Heisenberg star of seven spins with a staggered mode

With Pauli matrices X, Y, Z, and no cut-off on the quanta, whose energy is the unit,
H = h + a†a + gV(a + a†), g = 0.2,
h = Z₁ + Z₂ + Z₃ + Z₄ + Z₅ + Z₆ + Z₇ + 0.5(X₁X₂ + Y₁Y₂ + Z₁Z₂ + X₁X₃ + Y₁Y₃ + Z₁Z₃ + X₁X₄ + Y₁Y₄ + Z₁Z₄ + X₁X₅ + Y₁Y₅ + Z₁Z₅ + X₁X₆ + Y₁Y₆ + Z₁Z₆ + X₁X₇ + Y₁Y₇ + Z₁Z₇),
V = Z₁ − Z₂ − Z₃ − Z₄ − Z₅ − Z₆ − Z₇.
Enclose the lowest energy E.

Bounds, which may include a small safety margin, are rounded outwards (lower ones down, upper ones up). Gaps come from the printed numbers.

h has the lowest level −9.000. With |A|² = A†A, dropping |a + gV|² leaves h − 0.04V² ≥ −10.770, where
V² = 7 − 2(Z₁Z₂ + Z₁Z₃ + Z₁Z₄ + Z₁Z₅ + Z₁Z₆ + Z₁Z₇ − Z₂Z₃ − Z₂Z₄ − Z₂Z₅ − Z₂Z₆ − Z₂Z₇ − Z₃Z₄ − Z₃Z₅ − Z₃Z₆ − Z₃Z₇ − Z₄Z₅ − Z₄Z₆ − Z₄Z₇ − Z₅Z₆ − Z₅Z₇ − Z₆Z₇).
The bound ignores the commutators
C = [h, V] = 2i(X₁Y₂ − Y₁X₂ + X₁Y₃ − Y₁X₃ + X₁Y₄ − Y₁X₄ + X₁Y₅ − Y₁X₅ + X₁Y₆ − Y₁X₆ + X₁Y₇ − Y₁X₇),
D = [V, C] = −8(X₁X₂ + Y₁Y₂ + X₁X₃ + Y₁Y₃ + X₁X₄ + Y₁Y₄ + X₁X₅ + Y₁Y₅ + X₁X₆ + Y₁Y₆ + X₁X₇ + Y₁Y₇),
C†C = 48 − 8(Z₁Z₂ + Z₁Z₃ + Z₁Z₄ + Z₁Z₅ + Z₁Z₆ + Z₁Z₇ − X₂X₃ − Y₂Y₃ − X₂X₄ − Y₂Y₄ − X₂X₅ − Y₂Y₅ − X₂X₆ − Y₂Y₆ − X₂X₇ − Y₂Y₇ − X₃X₄ − Y₃Y₄ − X₃X₅ − Y₃Y₅ − X₃X₆ − Y₃Y₆ − X₃X₇ − Y₃Y₇ − X₄X₅ − Y₄Y₅ − X₄X₆ − Y₄Y₆ − X₄X₇ − Y₄Y₇ − X₅X₆ − Y₅Y₆ − X₅X₇ − Y₅Y₇ − X₆X₇ − Y₆Y₇).

Eigenstates have ⟨[H, Va]⟩ = ⟨(C − V)a − gV²⟩ = 0. Adding cg times this and its adjoint turns the square into |a + g(1 − c)V − gcC|², and leaves h − g²[(1 + c²)V² − c(1 − c)D + c²C†C]. Its lowest level, a lower bound on E for any c, is at least −10.754 at c = 0.02, −10.748 at 0.03, −10.740 at 0.05, −10.744 at 0.1 and −10.782 at 0.15 (near the best of eleven values tried, 40 ms in all). For c = 0.05 the operator is
h − 0.0401V² + 0.0019D − 0.0001C†C.

The adiabatic bound works with the coordinate q = (a + a†)/2 instead. The zero-point energy of an oscillator of frequency κ gives a†a ≥ (1 − κ²)q² − (1 − κ)/2, and what is left can be minimized at each q. The lowest level of h + 0.4qV is concave in q, so it lies above its chords, and its slope is at most 2.8 in size. At q = −1.6, −1.4, …, 1.6 it is at least −13.205, −12.671, −12.14, −11.61, −11.083, −10.558, −10.036, −9.517, −9.001, −8.488, −7.98, −7.475, −6.976, −6.482, −5.994, −5.512, −5.037. With κ = 0.15 the worst piece is −8.954 + 2.655q + 0.9775q² − 0.425, at q ≈ −1.358, so E ≥ −11.182. A finer and wider grid gives −11.182 at κ = 0.15, and a coherent state at q = −1.35 gives E ≤ −10.715.

Ritz gives −9.889 with 1 quantum, −10.314 with 2, −10.642 with 4 and −10.72050 with 8. From below, E ≥ x if every 128×128 pivot Fₙ = h + n − x − (n + 1)g²VFₙ₊₁⁻¹V is positive, where a completed square shows Fₙ ≥ n/2 for large n. With that and Ritz at 24 quanta, E is in [−10.7211153, −10.7211152] (0.2 s). Relative to the shift from h's level (≈ 1.72) the gaps are 2.8% (square), 1.1% (commutator) and 27% (adiabatic).

uncertified means | h | V² | D | C†C
lowest level at c = 0 | −8.97 | 45.06 | 23.36 | 96.00
at c = 0.05 | −8.96 | 45.24 | 22.88 | 96.00
Ritz state, with ⟨a†a⟩ ≈ 1.8 | −8.95 | 45.42 | 22.30 | 96.00

As g varies, with the lower bounds on the left:
g | square | commutator (c) | adiabatic (κ) | E | coherent state
0.05 | −9.109 | −9.106 (0.1) | −9.354 (0.7) | [−9.105, −9.104] | −9.103
0.1 | −9.436 | −9.426 (0.1) | −9.799 (0.4) | [−9.420, −9.419] | −9.417
0.15 | −9.987 | −9.969 (0.05) | −10.391 (0.25) | [−9.956, −9.955] | −9.950
0.2 | −10.770 | −10.740 (0.05) | −11.182 (0.15) | [−10.722, −10.721] | −10.715
0.3 | −13.059 | −13.011 (0.05) | −13.465 (0.05) | [−12.986, −12.985] | −12.978
0.4 | −16.345 | −16.291 (0.05) | −16.754 (0.05) | [−16.265, −16.264] | −16.257